Magnetization steps of spins 1/2 on a ring of 8 linked tetrahedra

All 32 sites have spin s = 1/2. H = Σ J Sᵢ·Sⱼ over 56 bonds:
J = 1 on the path 1–2–…–32, 1–3, 1–4, 1–32, 2–4, 5–7, 5–8, 6–8, 9–11, 9–12, 10–12, 13–15, 13–16, 14–16, 17–19, 17–20, 18–20, 21–23, 21–24, 22–24, 25–27, 25–28, 26–28, 29–31, 29–32, 30–32
Bound the lowest energy E(S) of each total spin. With M the total Sᶻ, which M are provably the ground state's in H − hM?

Bounds on E(S) are rounded outwards (lower ones down, upper ones up). Gaps, steps and percentages come from the printed numbers.

The polarized state has E(16) = 56×0.25 = 14. A magnon Σ uᵢS⁻ᵢ lowers this by ε if εuᵢ = Σⱼ J sⱼ(uᵢ − uⱼ). Here Σⱼ J sⱼ is 2 on {1,4,5,8,9,12,13,16,17,20,21,24,25,28,29,32} and 1.5 on {2,3,6,7,10,11,14,15,18,19,22,23,26,27,30,31}, which leads to ε(ε − 2)¹⁶(ε − 3)(ε² − 3ε + 1/2)²(ε² − 3ε + 1)(ε⁴ − 6ε³ + 10ε² − 3ε + 1/8)² = 0. The largest ε is 3. Magnons are bosons whose hard cores and SᶻSᶻ repulsion (J > 0) only raise the energy, so E(16 − k) ≥ 14 − 3k, and ε is the saturation field. A mode with this ε has u = 1 on {1,5,9,13,17,21,25,29} and −1 on {4,8,12,16,20,24,28,32}, and 0 elsewhere.

For S = 8, split H − M into solvable pieces and their symmetry images, whose minima add up to a lower bound. S(A) sums the spins on the sites A, and a ⊗ b → c gives the sizes of two spins and of their sum. M′ is a piece's own M:
  S₁·S₃₂ is least at 1/2 ⊗ 1/2 → 0: −0.75; likewise S₄·S₅, S₈·S₉, S₁₂·S₁₃, S₁₆·S₁₇, S₂₀·S₂₁, S₂₄·S₂₅ and S₂₈·S₂₉
  0.5 S(1,2,3,4)² − M′ is least at spin 0: 0.5×0 − 1×0 = 0 [8 images]
The pieces' fields total 1 on every site. Subtract the squares' s(s+1) terms, 12. The sum is −8×0.75 − 12 = −18, so at M = S, E(S) ≥ −18 + S.

A moment bound minimizes ⟨H⟩ requiring only ⟨O†O⟩ ≥ 0 for spin polynomials O of a given degree, and that S² acts as S(S+1) in the moments used. From degree 2 it also uses two facts about a sector's lowest state: ⟨[H, Sᵢ·Sⱼ×Sₖ]⟩ = 0, and ⟨[O, [H, O]]⟩ ≥ 0 for O = Σ c Sᵢ·Sⱼ. At S = 8 the sizes are 25 (<0.1 s) and 2396 (28 s) moments. Certified bounds on E(S), with the pieces retuned for each S:
S | multiplets | magnons ≥ | pieces ≥ | degree 1 ≥ | degree 2 ≥ | trial ≤
15 | 31 | 11.000 | 11.000 | −2.833 | 10.936 | 11.000
14 | 464 | 8.000 | 8.000 | −4.850 | 7.871 | 8.032
13 | 4464 | 5.000 | 5.000 | −6.626 | 4.875 | 5.135
12 | 31,000 | 2.000 | 2.000 | −8.251 | 1.989 | 2.363
11 | 165,416 | −1.000 | −1.000 | −9.751 | −0.673 | −0.226
10 | 704,816 | −4.000 | −4.000 | −11.126 | −3.021 | −2.584
9 | 2,459,664 | −7.000 | −7.000 | −12.376 | −5.107 | −4.686
8 | 7,152,444 | −10.000 | −10.000 | −13.501 | −6.898 | −6.589
7 | 1.8×10⁷ | −13.000 | −11.000 | −14.501 | −8.291 | −7.856
6 | 3.6×10⁷ | −16.000 | −12.000 | −15.376 | −9.480 | −8.971
5 | 6.5×10⁷ | −19.000 | −13.000 | −16.126 | −10.524 | −10.049
4 | 9.7×10⁷ | −22.000 | −14.000 | −16.751 | −11.415 | −10.828
3 | 1.2×10⁸ | −25.000 | −15.000 | −17.251 | −12.142 | −11.658
2 | 1.2×10⁸ | −28.000 | −16.000 | −17.626 | −12.686 | −12.411
1 | 9.4×10⁷ | −31.000 | −17.000 | −17.876 | −13.022 | −12.872
0 | 3.5×10⁷ | −34.000 | −18.000 | −18.001 | −13.159 | −13.142

Relative to the spectrum's width, about 14 + 13.142 = 27.142, the worst gaps to the trial energies are 77% for magnons (at S = 0), 18% for pieces (at S = 0), 51% for degree 1 (at S = 15) and 2.2% for degree 2 (at S = 4).

M = S is lowest wherever its trial energy − hS is below the lower bound − hS′ of every other spin S′. That proves these steps below saturation:
  M = 0 between h = 0 and −13.022 + 13.142 = 0.12
This, at M = 0, spans 4.0% of the saturation field. The table leaves M = 1, 2, 3, 4, 5, 6, 7, 8, 9, 10, 11, 12, 13, 14 and 15 undecided.